A particle in a polyiamond of 17 triangles

·· ·· ·· ▲A ▼B ··
▲C ▼D ▲E ▼F ▲G ▼H
▼I ▲J ▼K ▲L ▼M ▲N
·· ·· ▲O ▼P ▲Q ··

These equilateral triangles of side 1 are joined along their common edges. Bound the lowest eigenvalue λ₁ of the continuum −∇² with hard walls. Is the uncorrected Crouzeix–Raviart level a lower bound?

Bounds are rounded outwards (lower ones down, upper ones up), and the tabulated levels μ are rounded down. Gaps and percentages come from the printed numbers.

The area is 17√3/4, so Faber–Krahn gives λ₁ ≥ 2.468. Along the three lattice directions, chord lengths ℓ are at most (3, 3, 3) in E, F, G, K, L and M; (3, 3, 2) in D, J and P; (3, 2, 2) in C and I. Each chord costs at least π²/ℓ², |∇ψ|² is 2/3 of the three squared derivatives' sum, and no triangle, listed or not, has a smaller Σ1/ℓ² than the first, so λ₁ ≥ (2π²/3)(1/9 + 1/9 + 1/9) ≥ 2.193.

Crouzeix–Raviart functions are linear on each triangle and match only at edge midpoints. Their lowest level μ obeys μu = 16u − 4s, where s sums u over the other edges of an edge's two triangles. By Collatz–Wielandt, the largest s/u for any positive u on the 18 inner edges bounds μ from below:

edge | u | s | s/u ≤
AB | 17 | 56 | 3.295
AF | 56 | 17 + 87 + 82 = 186 | 3.322
CD | 23 | 14 + 61 = 75 | 3.261
CI | 14 | 23 + 23 = 46 | 3.286
DE | 61 | 23 + 87 + 92 = 202 | 3.312
EF | 87 | 56 + 61 + 92 + 82 = 291 | 3.345
EK | 92 | 61 + 87 + 63 + 96 = 307 | 3.337
FG | 82 | 56 + 87 + 49 + 82 = 274 | 3.342
GH | 49 | 82 + 82 = 164 | 3.347
GM | 82 | 82 + 49 + 91 + 52 = 274 | 3.342
IJ | 23 | 14 + 63 = 77 | 3.348
JK | 63 | 92 + 23 + 96 = 211 | 3.350
KL | 96 | 92 + 63 + 91 + 75 = 321 | 3.344
LM | 91 | 82 + 96 + 75 + 52 = 305 | 3.352
LP | 75 | 96 + 91 + 32 + 32 = 251 | 3.347
MN | 52 | 82 + 91 = 173 | 3.327
OP | 32 | 75 + 32 = 107 | 3.344
PQ | 32 | 75 + 32 = 107 | 3.344

So μ ≥ 16 − 4×305/91 = 236/91, from LM. Liu's bound 1/λ₁ ≤ 1/μ + (0.1893h)² allows for what such functions miss on triangles of side h. With h = 1 it gives λ₁ ≥ 2.372. From above, take a continuous piecewise linear ψ with these values on the lattice with h = 1/2, where dots lie on the wall:

                 ·   ·   ·
               ·   1   ·
     ·   ·   ·   6   ·   ·   ·
   ·   7  12  15  13   5   ·
 ·   6  14  19  19  12   ·
   ·   7  12  15  13   5   ·
     ·   ·   ·   7   ·   ·   ·
           ·   2   2   ·
         ·   ·   ·   ·   ·

With Σψ² = 2416 and Σψψ′ = 5527 over neighbouring pairs, λ₁ ≤ 32(7248 − 5527)/(7248 + 5527) ≤ 4.311. On finer meshes, the same two methods give:

h | edges | μ | lower | upper | gap/upper | time
1/2 | 87 | 3.276 | 3.182 | 4.305 | 26% | 8 ms
1/4 | 378 | 3.528 | 3.500 | 3.900 | 10% | 20 ms
1/8 | 1572 | 3.627 | 3.619 | 3.770 | 4.0% | 40 ms
1/16 | 6408 | 3.6665 | 3.6646 | 3.7235 | 1.6% | 0.3 s (also bounding λ₂ to λ₅)

Given λ₂ ≥ 7.5 from the last mesh, Lehmann–Goerisch with 2101 quartic functions narrows this to 3.69369 ≤ λ₁ ≤ 3.69396.

At h = 1, μ ≈ 2.640. With λ₁ ≈ 3.6938, and from h = 1 to 1/16, μ/λ₁ − 1 is −29%, −11%, −4.5%, −1.8% and −0.74%. So μ isn't seen to exceed λ₁ on these meshes, though only Liu's term guarantees a bound. That term accounts for 18% of the slack at h = 1/2 and 6.5% at 1/16.